Lowest energy at 10 flux quanta per cell in a hexagonal lattice with plane group p31m

A spinless charge in the infinite plane has H = (−i∇ − A)² + V, with

V = −0.4 C₁ + 0.3 C₂
C₁ = cos(2x − y) + cos(x − 2y) + cos(x + y)
C₂ = sin(3x − 2y) + sin(3x − y) − sin(2x − 3y) − sin(2x + y) − sin(x − 3y) − sin(x + 2y)

The coordinates are the phases bᵢ·r of the cell's reciprocal basis, so ∇² = ∂x² + ∂x∂y + ∂y², with energies in units of ħ²b₁²/2m. Reciprocal vectors G = (h, j) have integer entries, and |G|² = h² + hj + j². Lengths are in units of 1/b₁. The field B = curl A is uniform, and B times the cell's area is 2π × 10. Bound the bottom E₀ of the spectrum.

Bounds are rounded outwards (lower ones down, upper ones up) unless marked ≈, and the factors exp(−X/2) and √(1 − exp(−X)) below are rounded up. Percentages come from the printed numbers.

The cell's area is 4π²/√0.75, so B ≈ 1.378322, and without V the Landau levels are (2n + 1)B. Term by term V ≥ −(0.4×3 + 0.3×6) = −3, and subdividing the cell proves V ≥ v = −1.25. Hence E₀ ≥ B + v ≥ 0.128. By the diamagnetic inequality, E₀ is also at least its value with no field, which plane waves put above −0.122. To mix the two, let K = (−i∇ − A)² ≥ B and write H = 0.8K + (0.2K + V). The bracket is at least the bottom of −0.2∇² + V, which plane waves put above −0.513. So E₀ ≥ 0.8B − 0.513 ≥ 0.589, better than either.

Let P project on the lowest Landau level. It turns a wave exp(iG·r) into exp(−X/2) times a unitary, with X = |G|²/2B. These are the waves of V and V²:

wave | G² | sum of coefficients' sizes ≤ | X | exp(−X/2) ≤
C₁ | 3 | 3 | 1.088 | 0.581
C₂ | 7 | 6 | 2.54 | 0.281
C₃ = cos x + cos y + cos(x − y) | 1 | 3 | 0.363 | 0.835
C₄ = cos(3x − 2y) + cos(3x − y) + cos(2x − 3y) + cos(2x + y) + cos(x − 3y) + cos(x + 2y) | 7 | 6 | 2.54 | 0.281
C₅ = cos 3x + cos 3y + cos(3x − 3y) | 9 | 3 | 3.26 | 0.196
C₆ = cos(4x − 2y) + cos(2x − 4y) + cos(2x + 2y) | 12 | 3 | 4.35 | 0.114
C₇ = sin(4x − 3y) + sin(4x − y) − sin(3x − 4y) − sin(3x + y) − sin(x − 4y) − sin(x + 3y) | 13 | 6 | 4.72 | 0.095
C₈ = cos 4x + cos 4y + cos(4x − 4y) | 16 | 3 | 5.804 | 0.055
C₉ = sin(5x − 3y) + sin(5x − 2y) − sin(3x − 5y) − sin(3x + 2y) − sin(2x − 5y) − sin(2x + 3y) | 19 | 6 | 6.89 | 0.032
C₁₀ = cos(5x − 4y) + cos(5x − y) + cos(4x − 5y) + cos(4x + y) + cos(x − 5y) + cos(x + 4y) | 21 | 6 | 7.62 | 0.023
C₁₁ = cos 5x + cos 5y + cos(5x − 5y) | 25 | 3 | 9.07 | 0.011
C₁₂ = cos(6x − 3y) + cos(3x − 6y) + cos(3x + 3y) | 27 | 3 | 9.79 | 0.008
C₁₃ = cos(6x − 4y) + cos(6x − 2y) + cos(4x − 6y) + cos(4x + 2y) + cos(2x − 6y) + cos(2x + 4y) | 28 | 6 | 10.2 | 0.007

So ‖PVP‖ ≤ 1.2×0.581 + 1.8×0.281 = 1.203. Each wave leaks out of the level with amplitude √(1 − exp(−X)), so the squared coupling to higher levels is at most (1.2×0.815 + 1.8×0.96)² ≤ 7.33. It's also at most ‖PV²P‖, and
V² = 0.51 + 0.07 C₁ + 0.12 C₂ + 0.09 C₃ − 0.09 C₄ + 0.16 C₅ − 0.01 C₆ − 0.12 C₇ + 0.09 C₈ − 0.12 C₉ + 0.09 C₁₀ + 0.09 C₁₁ − 0.09 C₁₂ − 0.045 C₁₃
makes that at most 0.51 + 0.21×0.581 + 0.72×0.281 + 0.27×0.835 + 0.54×0.281 + 0.48×0.196 + 0.03×0.114 + 0.72×0.095 + 0.27×0.055 + 0.72×0.032 + 0.54×0.023 + 0.27×0.011 + 0.27×0.008 + 0.27×0.007 ≤ 1.44. The two blocks of H are at least B − 1.203 ≥ 0.1753 and 3B + v ≥ 2.8849. The 2×2 matrix with that diagonal and squared coupling 1.44 gives E₀ ≥ −0.280, which is no improvement. From above, the level's Gaussian state damps each wave by exp(−X). Centred at (0, 0)π, where C₁ ≈ 3.00 and C₂ ≈ 0, it gives E₀ ≤ 0.975.

The unitaries for (1, 0) and (0, 1) commute up to exp(±2πi × 1/10), so they reduce to 10×10 clock and shift matrices, times phases exp(iθ₁) and exp(iθ₂). Now let P keep N levels. At each θ, Ritz's method gives an upper bound. Any E < (2N + 1)B + v is a lower one if no eigenvalue falls below it on subtracting [PV²P − (PVP)²]/[(2N + 1)B + v − E] (Schur). The best state's energy is stationary in θ, so a grid of half-spacing δ misses it by at most ½Σ|V(G)|(|h| + |j|)²δ² ≈ 19.4δ², an allowance that the lower bounds include.

N | (2N + 1)B + v | E₀ ≥ | E₀ ≤ | width/(B − E₀) | allowance for θ | time
1 | 2.88 | 0.688 | 0.908 | 40% | 0.0059 | 0.2 s
2 | 5.64 | 0.798 | 0.857 | 11% | 0.00066 | 3.2 s
4 | 11.15 | 0.822 | 0.836 | 2.5% | 0.00066 | 5.9 s
8 | 22.18 | 0.82533 | 0.82614 | 0.15% | 0.00066 | 19 s

So 0.82533 ≤ E₀ ≤ 0.82614, and the lattice lowers the energy by between 0.55218 and 0.55300. The lowest level's upper bound alone finds 85% of the proved 0.55218. At other fields:

flux quanta | B | E₀ | B − E₀
0 | 0 | [−0.122, −0.121] | [0.121, 0.122]
5 | 0.6892 | [0.345, 0.349] | [0.340, 0.345]
10 | 1.378322 | [0.82533, 0.82614] | [0.55218, 0.55300]
20 | 2.7566 | [1.960, 1.962] | [0.794, 0.797]